Gap of a frustration-free condensate with 4 modes

N bosons with annihilators a, b, c, d have the Hamiltonian H/N, where H = B₁†B₁ + B₂†B₂ + 2B₃†B₃ and
B₁ = 4ac − b²
B₂ = 2ad − bc
B₃ = bd − 2c²
Bound the least nonzero level Δ as N → ∞.

All bounds are rounded outwards (lower ones down, upper ones up).

H is a sum of positive terms hᵢⱼ, one for each pair of particles. On monomials in the creation operators it acts by differentiation, and is an integer matrix. It conserves n(b) + 2n(c) + 3n(d). Two particles: H = [[16,−8], [−4,2]] on ac,b²; H = [[4,−2], [−2,1]] on ad,bc; H = [[2,−8], [−4,16]] on bd,c²; and H = 0 on any other pair. So a pair term has norm 18.

Upper bounds. A condensate φ on which every B vanishes has zero energy. Move one boson to an eigenvector of the weighted sum of ∇B∇Bᵀ/|φ|². That state is an eigenstate of H/N up to an error of order 1/√N, so each nonzero eigenvalue x is at least Δ. A search for condensates with low x gave these examples. By amplitudes a:b:c:d,
1:0:0:0 has [[0,0,0,0], [0,0,0,0], [0,0,16,0], [0,0,0,4]], x²(x − 4)(x − 16) = 0, so Δ ≤ 4.
0:0:0:1 has [[4,0,0,0], [0,2,0,0], [0,0,0,0], [0,0,0,0]], x²(x − 2)(x − 4) = 0, so Δ ≤ 2.
8:8:2:1 has [[68,−132,240,32], [−132,262,−512,−16], [240,−512,1216,−256], [32,−16,−256,384]]/133, x²(2527x² − 36670x + 86968) = 0, so Δ ≤ 2.987.
1:2:1:1 has [[20,−18,12,4], [−18,19,−22,2], [12,−22,52,−20], [4,2,−20,12]]/7, x²(7x² − 103x + 304) = 0, so Δ ≤ 4.087.
1:4:4:8 has [[512,−192,0,32], [−192,208,−272,56], [0,−272,544,−136], [32,56,−136,36]]/97, x²(9409x² − 126100x + 410176) = 0, so Δ ≤ 5.557.

Lower bounds. H² sums products of pair terms that coincide (≥ 0), share one particle (T) or are disjoint (R ≥ 0). If T + tR ≥ κH for n particles and some fixed t, averaging over the n-subsets of N particles gives T + tR(n − 3)/(N − 3) ≥ κH(N − 2)/(n − 2). For large N the left side is at most H², so Δ ≥ κ/(n − 2). For n = 3, κ is the least generalized eigenvalue away from the zero mode. On the classes of connected states on which H acts:
a²c,ab²: H = [[32,−8], [−8,2]], T = [[512,−128], [−128,32]], κ = 16
a²d,abc,b³: H = [[8,−2,0], [−4,17,−24], [0,−4,6]], T = [[32,−40,48], [−80,100,−120], [16,−20,24]], κ(κ − 8) = 0, κ = 0
abd,ac²,b²c: H = [[6,−8,−4], [−4,48,−8], [−2,−8,4]], T = [[20,−256,44], [−128,1536,−256], [22,−256,42]], (4κ + 1)(κ − 32) = 0, κ = −1/4
acd,b²d,bc²: H = [[20,−8,−4], [−4,6,−8], [−2,−8,18]], T = [[132,−32,−68], [−16,24,−32], [−34,−32,98]], (κ − 4)(11κ − 83) = 0, κ = 4
ad²,bcd,c³: H = [[8,−2,0], [−4,3,−24], [0,−4,48]], T = [[32,−12,48], [−24,72,−792], [16,−132,1536]], κ² − 36κ + 126 = 0, κ = 18 − 3√22
bd²,c²d: H = [[4,−8], [−8,16]], T = [[8,−16], [−16,32]], κ = 2
That proves nothing.
For n = 4, t = 1, κ is the least generalized eigenvalue away from the zero mode. On the classes of connected states on which H acts:
a³c,a²b²: H = [[48,−8], [−12,2]], T + R = [[1536,−256], [−384,64]], κ = 32
a³d,a²bc,ab³: H = [[12,−2,0], [−6,33,−24], [0,−8,6]], T + R = [[96,−80,48], [−240,712,−504], [48,−168,120]], κ² − 28κ + 128 = 0, κ = 14 − 2√17
a²bd,a²c²,ab²c,b⁴: H = [[10,−8,−4,0], [−4,80,−8,0], [−4,−16,20,−48], [0,0,−4,12]], T + R = [[72,−512,−36,192], [−256,5120,−640,384], [−36,−1280,402,−672], [16,64,−56,120]], 6κ³ − 473κ² + 5602κ − 3072 = 0, κ = 0.5762
a²cd,ab²d,abc²,b³c: H = [[40,−8,−4,0], [−8,10,−8,−6], [−4,−8,50,−24], [0,−2,−8,9]], T + R = [[1064,−224,−276,144], [−224,112,−256,108], [−276,−256,1898,−936], [48,36,−312,162]], 53κ³ − 3487κ² + 57726κ − 82152 = 0, κ = 1.568
a²d²,abcd,ac³,b³d,b²c²: H = [[16,−2,0,0,0], [−8,23,−24,−24,−8], [0,−4,96,0,−8], [0,−4,0,12,−8], [0,−2,−12,−12,22]], T + R = [[192,−68,48,48,16], [−272,404,−2328,−312,64], [32,−388,7680,192,−768], [32,−52,192,120,−96], [16,16,−1152,−144,348]], κ⁴ − 114κ³ + 3050κ² − 29496κ + 93192 = 0, κ = 6.778
abd²,ac²d,b²cd,bc³: H = [[12,−8,−4,0], [−8,52,−8,−6], [−4,−8,8,−24], [0,−2,−8,51]], T + R = [[112,−336,4,144], [−336,1960,−256,−396], [4,−256,218,−936], [48,−132,−312,1926]], 74κ³ − 5951κ² + 132640κ − 517524 = 0, κ = 4.922
acd²,b²d²,bc²d,c⁴: H = [[24,−8,−4,0], [−4,10,−8,0], [−4,−16,20,−48], [0,0,−4,96]], T + R = [[296,−64,−92,192], [−32,80,−80,384], [−92,−160,402,−4704], [16,64,−392,7680]], κ³ − 101κ² + 1748κ − 7904 = 0, κ = 7.636
ad³,bcd²,c³d: H = [[12,−2,0], [−6,5,−24], [0,−8,48]], T + R = [[96,−24,48], [−72,152,−840], [48,−280,1632]], κ² − 42κ + 268 = 0, κ = 21 − √173
bd³,c²d²: H = [[6,−8], [−12,16]], T + R = [[24,−32], [−48,64]], κ = 4
So Δ ≥ 0.288.

Lower bounds on Δ as n grows. Knabe's version uses only the n-particle gap ε and the pair term's norm, and the other columns are κ/(n − 2):
n | largest matrix | gap ε of H ≥ | Knabe (ε − 18)/(n − 2) | t = 0 | t = 1 | t = 100 | seconds
3 | 3 | 7.867 | none | fails (≈ −0.25) | fails (≈ −0.25) | fails (≈ −0.25) | 0.02
4 | 5 | 9.842 | none | 0.287 | 0.288 | 0.290 | 0.07
5 | 6 | 12.39 | none | 0.669 | 0.725 | 0.856 | 0.09
7 | 10 | 18.23 | 0.046 | 1.32 | 1.53 | 1.77 | 0.1
10 | 18 | 27.01 | 1.12 | 1.87 | 2 | 2 | 0.2
15 | 36 | 41.84 | 1.83 | 2 | 2 | 2 | 0.7
25 | 91 | 64 | 2 | 2 | 2 | 2 | 7

So Δ = 2 exactly. A worst state (uncertified) at n = 25, t = 100 has mean composition ≈0:3:2:95%, against 0:0:0:100% for the best condensate above.